Bounds on CHeH⁷⁺ (line with spacings R and 2R, R = 0.8 bohr) carried over from other molecules

Two electrons move in the continuum around fixed nuclei: He, H and C lie on a line in that order, with spacings R and 2R, where R = 0.8. In atomic units Ĥ = h₁ + h₂ + 1/r₁₂, with h = −∇²/2 − 2/r_He − 1/r_H − 6/r_C. Energies omit the nuclear repulsion, 2/0.8 + 6/1.6 + 12/2.4 = 11.25. The point group is C∞v, of whose rotations about the z axis only multiples of 45° are used to sort the states. How well do certified results for other charges and sizes bound the energy E of its lowest singlet and triplet, with no new integral?

Bounds are rounded outwards (lower ones down, upper ones up), with L/κ and its weighted sum rounded down and the cost of missing charge up. Percentages come from the printed numbers.

Let another molecule have the certified lower bound L, and fit on some of these centres when enlarged κ times. Scaling gives κT − ΣZ/r + 1/r₁₂ ≥ L/κ with its charges Z, where T is the kinetic energy. From a library of solved molecules of comparable charge and size, a linear program picks some, with weights w that use no more repulsion than Ĥ has (Σw ≤ 1), and leave a share t = 1 − Σwκ ≥ 0 of T. If charges totalling z are missing once w is rounded down, they and tT are bounded like a hydrogenic atom, which costs z²/t for singlets and 5z²/(8t) for triplets. Then E is at least Σ wL/κ less that cost. Each row names a molecule, its charges and the centres that it is put on, and κ is the first two centres' distance here over that in the molecule (rounded up if irrational).

singlets of diatomics | L | κ | Z at He | Z at H | Z at C | L/κ | w
BLi⁶⁺ (5, 3) on C, He | −24.434 | 2.4/2.5 = 0.96 | 3 | 0 | 5 | −25.453 | 2/3
BLi⁶⁺ (5, 3) on C, H | −24.434 | 1.6/2.5 = 0.64 | 0 | 3 | 5 | −38.179 | 0.2
FLi¹⁰⁺ (9, 3) on C, H | −80.335 | 1.6/1.25 = 1.28 | 0 | 3 | 9 | −62.762 | 0.13
weighted sum |  | 0.9344 | 2 | 0.99 | 1651/300 | −32.7636 | 299/300

With z = 0.01 + 149/300 and t = 0.0656, E ≥ −32.7636 − 3.9133 = −36.6769.

singlets of up to three centres | L | κ | Z at He | Z at H | Z at C | L/κ | w
BHeH⁶⁺ (2, 1, 5) on He, H, C | −24.367 | 0.8/1 = 0.8 | 2 | 1 | 5 | −30.459 | 0.933
NeHe¹⁰⁺ (10, 2) on C, He | −97.108 | 2.4/1.25 = 1.92 | 2 | 0 | 10 | −50.578 | 0.016
BLi⁶⁺ (5, 3) on C, He | −24.434 | 2.4/2.5 = 0.96 | 3 | 0 | 5 | −25.453 | 0.033
FBe¹¹⁺ (9, 4) on C, H | −83.546 | 1.6/1 = 1.6 | 0 | 4 | 9 | −52.217 | 0.016
weighted sum |  | 0.8344 | 1.997 | 0.997 | 5.134 | −30.9030 | 0.998

With z = 0.003 + 0.003 + 0.866 and t = 0.1656, E ≥ −30.9030 − 4.5917 = −35.4947. From above, the library's best singlet trial function for this shape, that of BeH₂⁴⁺ (1, 1, 4) on He, H, C, with κ = 0.64, has T ≤ 13.651, 1/r₁₂ ≤ 2.191 and Σ1/r ≥ 0.534 at He, 0.802 at H and 7.373 at C, so E ≤ 13.651/0.64² + (2.191 − 2·0.534 − 0.802 − 6·7.373)/0.64 ≤ −35.292.

triplets of diatomics | L | κ | Z at He | Z at H | Z at C | L/κ | w
NeHe¹⁰⁺ (10, 2) on C, H | −64.282 | 1.6/1.25 = 1.28 | 0 | 2 | 10 | −50.221 | 1/24
BHe⁵⁺ (5, 2) on C, H | −17.010 | 1.6/2.5 = 0.64 | 0 | 2 | 5 | −26.579 | 5/24
BLi⁶⁺ (5, 3) on C, He | −19.815 | 2.4/2.5 = 0.96 | 3 | 0 | 5 | −20.641 | 25/48
N₂¹²⁺ (7, 7) on He, C | −57.681 | 2.4/1.5 = 1.6 | 7 | 0 | 7 | −36.051 | 0.0625
FLi¹⁰⁺ (9, 3) on C, H | −55.059 | 1.6/1.25 = 1.28 | 0 | 3 | 9 | −43.015 | 1/6
weighted sum |  | 1 | 2 | 1 | 6 | −27.8028 | 1

No charge is missing, so E ≥ −27.8028.

triplets of up to three centres | L | κ | Z at He | Z at H | Z at C | L/κ | w
BHeH⁶⁺ (2, 1, 5) on He, H, C | −18.208 | 0.8/1 = 0.8 | 2 | 1 | 5 | −22.760 | 0.888
NeHe¹⁰⁺ (10, 2) on C, He | −64.282 | 2.4/1.25 = 1.92 | 2 | 0 | 10 | −33.481 | 0.027
NeBe¹²⁺ (10, 4) on C, H | −71.957 | 1.6/1 = 1.6 | 0 | 4 | 10 | −44.974 | 0.027
FLi¹⁰⁺ (9, 3) on C, He | −55.059 | 2.4/1.25 = 1.92 | 3 | 0 | 9 | −28.677 | 0.055
weighted sum |  | 0.91104 | 1.995 | 0.996 | 5.475 | −23.9064 | 0.997

With z = 0.005 + 0.004 + 0.525 and t = 0.08896, E ≥ −23.9064 − 2.0035 = −25.9099. From above, the library's best triplet trial function for this shape, that of BeH₂⁴⁺ (1, 1, 4) on He, H, C, with κ = 0.64, has T ≤ 8.911, 1/r₁₂ ≤ 0.464 and Σ1/r ≥ 1.006 at He, 1.537 at H and 4.486 at C, so E ≤ 8.911/0.64² + (0.464 − 2·1.006 − 1.537 − 6·4.486)/0.64 ≤ −25.121.

Solving this system directly shows the losses. In brackets is each bound's distance from the direct upper bound, relative to the ionization energy (the ion's ground energy, from a separate trial function, less this level's upper bound: −19.459 + 35.325 = 15.866 for ¹Σ⁺, −19.459 + 25.272 = 5.813 for ³Σ⁺):

spin | direct enclosure | direct, without electron repulsion | carried lower bounds | carried upper bound
singlet | [−35.3254828, −35.3254724] | −38.926 (23%) | −36.6769 (8.5%), −35.4947 (1.1%) | −35.292 (0.21%)
triplet | [−25.27354, −25.27242] | −26.117 (15%) | −27.8028 (44%), −25.9099 (11%) | −25.121 (2.6%)

The carried bounds alone put the triplet at least 9.3821 above the singlet.